A two-dimensional donor in a disc with a magnetic field and a Robin wall: Temple and Lehmann bounds

In effective atomic units, H = ½(−i∇ + A)² − 1/r acts in the 2D continuum region r < 10, with ∂ψ/∂r = −0.25ψ at r = 10. The vector potential A_φ = 0.025r describes a uniform field B = 0.05. States go as e^(imφ). Enclose E, the lowest level with m = −3. Levels are counted within that sector.

Bounds, including intermediate ones, are rounded outwards (lower ones down, upper ones up). Gaps and percentages come from the printed numbers.

If E < ρ ≤ E₂, the second level, then (H − E)(H − ρ) ≥ 0. That gives Temple's E ≥ ⟨H⟩ − variance/(ρ − ⟨H⟩) whenever ⟨H⟩ < ρ. Here ½(m/r + A_φ)² = 4.5/r² − 0.075 + 0.0003125r². A polynomial with one node whose local energy Hψ/ψ is proved to exceed 0.106 shows that E₂ does too. Rounding down, take ρ = 0.1.

Put r = 10x and write the radial function as r³ f(x). On 0 < x < 1,
  Hf = [−4x f″ − 28f′ − (80 + 60x − 25x³)f]/(800x).
The measure is x⁷ dx, and f needs f′(1) = −(11/2)f(1). The first three basis functions are
  f₁ = 13 − 11x,  Hf₁ = −(183/200)/x + 1/8 + (33/40)x + (13/32)x² − (11/32)x³
  f₂ = 15x − 13x²,  Hf₂ = −(21/40)/x − 23/50 + (7/40)x + (39/40)x² + (15/32)x³ − (13/32)x⁴
  f₃ = 17x² − 15x³,  Hf₃ = −34/25 + (13/40)x + (9/40)x² + (9/8)x³ + (17/32)x⁴ − (15/32)x⁵
i, j | ⟨fᵢ, fⱼ⟩ | ⟨fᵢ, Hfⱼ⟩ | ⟨Hfᵢ, Hfⱼ⟩
1, 1 | 521/360 | −3061/40320 | 62203/7680000
1, 2 | 19/15 | −1523/26400 | 3626599/443520000
2, 2 | 149/132 | −148067/3696000 | ≈0.00896590980
1, 3 | 247/220 | −142487/3203200 | ≈0.00844262158
2, 3 | 67/66 | −327259/12012000 | ≈0.00995590417
3, 3 | 1009/1092 | −926243/64064000 | ≈0.0117458616

Alone, f₁ has ⟨H⟩ = −3061/58352 ≈ −0.0525 and variance 0.002845. Subtracting 0.002845/0.1525 ≈ 0.0187 gives E ≥ −0.0712.
The 2×2 secular equation ε² − 0.0848268ε − 0.00983103 ≈ 0 has roots −0.065428 and 0.15026 (rounded up), so E ≤ −0.065428. Lehmann's vector, which maximizes the Temple bound, is near
  f = 5f₁ − 3f₂ = 65 − 100x + 39x²,
  Hf = −3/x + 401/200 + (18/5)x − (143/160)x² − (25/8)x³ + (39/32)x⁴,
with ⟨H⟩ ≈ −0.06329 and variance 5.355e-4. Subtracting 5.355e-4/0.1633 ≈ 0.00328 gives E ≥ −0.06657.
The 3×3 secular equation ε³ − 0.544324ε² + 0.0134103ε + 0.00358350 ≈ 0 has roots −0.066404, 0.10717 and 0.50357 (rounded up), so E ≤ −0.066404. Lehmann's vector is near
  f = 17f₁ − 19f₂ + 6f₃ = 221 − 472x + 349x² − 90x³,
  Hf = −(279/50)/x + 541/200 + (253/20)x − (1643/160)x² − 8x³ + (349/32)x⁴ − (45/16)x⁵,
with ⟨H⟩ ≈ −0.065720 and variance 1.267e-4. Subtracting 1.267e-4/0.1657 ≈ 0.000765 gives E ≥ −0.066485.

More polynomials close the gap, which is given relative to Δ = E₂ − E ≈ 0.173:
functions | Ritz upper | Temple with Ritz's vector | Lehmann lower | gap/Δ | seconds
1 | −0.052 | −0.072 | −0.072 | 0.12 | 0.001
2 | −0.0654 | −0.0685 | −0.0666 | 0.0069 | 0.002
3 | −0.066404 | −0.066558 | −0.066483 | 4.6e-4 | 0.003
4 | −0.0664277 | −0.0664292 | −0.0664288 | 6.4e-6 | 0.005
6 | −0.06642784164 | −0.06642784188 | −0.06642784184 | 1.2e-9 | 0.008

At ρ = 0.1, raising the lower bound from −0.066483 to −0.06642784184 closes 70% of the 3-function gap.

The sector's lowest level of H + gr² is concave in g, with slope ⟨r²⟩. Local-energy bounds put it above −0.06586622 at g = 0.00001, above −0.06699004 at g = −0.00001 and below −0.06642784 at g = 0. The two chords give 56.162 ≤ ⟨r²⟩ ≤ 56.220.